Frustration among seven commuting Pauli strings on three qubits

Each site has a spin ½ with Pauli matrices X, Y, Z, and a string is a product of these. Using the relations among its commuting terms, find the lowest eigenvalue E₀ of
  (a) H = −2Y₁Y₂ + Y₁Y₃ + 2Y₂Y₃ − X₁Z₂X₃ − X₁X₂Z₃ + 2Z₁X₂X₃ − 3Z₁Z₂Z₃
  (b) H = −X₁X₂ − 2X₁Y₃ + 2X₂Y₃ − Y₁Z₂Z₃ + Z₁Y₂Z₃ − 2Y₁Y₂X₃ − Z₁Z₂X₃
  (c) H = −4Y₁X₂ − 3Y₁Y₃ − 3X₂Y₃ − 4Z₁Z₂Z₃ − 4X₁Y₂Z₃ + 5Z₁Y₂X₃ − 3X₁Z₂X₃

(a) Give each string the sign that H favours: g₁ = Y₁Y₂, g₂ = −Y₁Y₃, g₃ = −Y₂Y₃, g₄ = X₁Z₂X₃, g₅ = X₁X₂Z₃, g₆ = −Z₁X₂X₃, g₇ = Z₁Z₂Z₃. With the projectors uₖ = (1 − gₖ)/2,
  H = −12 + 4u₁ + 2u₂ + 4u₃ + 2u₄ + 2u₅ + 4u₆ + 6u₇.

Where a product is −1, at least one factor is −1. Among the frustrated products are
  g₁g₄g₆ = (Z₁X₂X₃)(−Z₁X₂X₃) = −1, so u₁ + u₄ + u₆ ≥ 1
  g₁g₅g₇ = (−Z₁Z₂Z₃)(Z₁Z₂Z₃) = −1, so u₁ + u₅ + u₇ ≥ 1
  g₃g₆g₇ = (−Z₁Z₂Z₃)(Z₁Z₂Z₃) = −1, so u₃ + u₆ + u₇ ≥ 1
With weights 2, 2 and 2 they add up to 4u₁ + 2u₃ + 2u₄ + 2u₅ + 4u₆ + 4u₇ ≥ 6. No coefficient exceeds H's, so E₀ ≥ −12 + 6 = −6.

The strings g₁, g₂ and g₄ are independent, so some state has g₁ = g₂ = g₄ = 1. In it
  g₃ = g₁g₂ = 1
  g₅ = −g₁g₂g₄ = −1
  g₆ = −g₁g₄ = −1
  g₇ = g₂g₄ = 1
It pays for g₅ and g₆, and has energy −12 + 2 + 4 = −6. The bounds meet, so E₀ = −6.

(b) Let g₁ = X₁X₂, g₂ = X₁Y₃, g₃ = −X₂Y₃, g₄ = Y₁Z₂Z₃, g₅ = −Z₁Y₂Z₃, g₆ = Y₁Y₂X₃, g₇ = Z₁Z₂X₃. Then
  H = −10 + 2u₁ + 4u₂ + 4u₃ + 2u₄ + 2u₅ + 4u₆ + 2u₇.

Among the frustrated products are
  g₁g₂g₃ = (X₂Y₃)(−X₂Y₃) = −1, so u₁ + u₂ + u₃ ≥ 1
  g₁g₆g₇ = (−Z₁Z₂X₃)(Z₁Z₂X₃) = −1, so u₁ + u₆ + u₇ ≥ 1
  g₂g₅g₆ = (−Y₁Y₂X₃)(Y₁Y₂X₃) = −1, so u₂ + u₅ + u₆ ≥ 1
  g₃g₄g₆ = (−Y₁Y₂X₃)(Y₁Y₂X₃) = −1, so u₃ + u₄ + u₆ ≥ 1
  g₃g₅g₇ = (−Z₁Z₂X₃)(Z₁Z₂X₃) = −1, so u₃ + u₅ + u₇ ≥ 1
With weights 1, 1, 1, 2 and 1 they add up to 2u₁ + 2u₂ + 4u₃ + 2u₄ + 2u₅ + 4u₆ + 2u₇ ≥ 6, so E₀ ≥ −10 + 6 = −4.

The strings g₁, g₂ and g₄ are independent, so some state has g₁ = g₄ = −1, g₂ = 1. In it
  g₃ = −g₁g₂ = 1
  g₅ = −g₁g₄ = −1
  g₆ = g₁g₂g₄ = 1
  g₇ = −g₂g₄ = 1
It pays for g₁, g₄ and g₅, and has energy −10 + 2 + 2 + 2 = −4. The bounds meet, so E₀ = −4.

(c) Let g₁ = Y₁X₂, g₂ = Y₁Y₃, g₃ = X₂Y₃, g₄ = Z₁Z₂Z₃, g₅ = X₁Y₂Z₃, g₆ = −Z₁Y₂X₃, g₇ = X₁Z₂X₃. Then
  H = −26 + 8u₁ + 6u₂ + 6u₃ + 8u₄ + 8u₅ + 10u₆ + 6u₇.

Among the frustrated products are
  g₂g₄g₇ = (−X₁Z₂X₃)(X₁Z₂X₃) = −1, so u₂ + u₄ + u₇ ≥ 1
  g₂g₅g₆ = (Z₁Y₂X₃)(−Z₁Y₂X₃) = −1, so u₂ + u₅ + u₆ ≥ 1
  g₃g₄g₆ = (Z₁Y₂X₃)(−Z₁Y₂X₃) = −1, so u₃ + u₄ + u₆ ≥ 1
With weights 2, 4 and 6 they add up to 6u₂ + 6u₃ + 8u₄ + 4u₅ + 10u₆ + 2u₇ ≥ 12, so E₀ ≥ −26 + 12 = −14.

The strings g₁, g₂ and g₄ are independent, so some state has g₁ = g₄ = 1, g₂ = −1. In it
  g₃ = g₁g₂ = −1
  g₅ = g₁g₄ = 1
  g₆ = −g₁g₂g₄ = 1
  g₇ = −g₂g₄ = 1
It pays for g₂ and g₃, and has energy −26 + 6 + 6 = −14. The bounds meet, so E₀ = −14.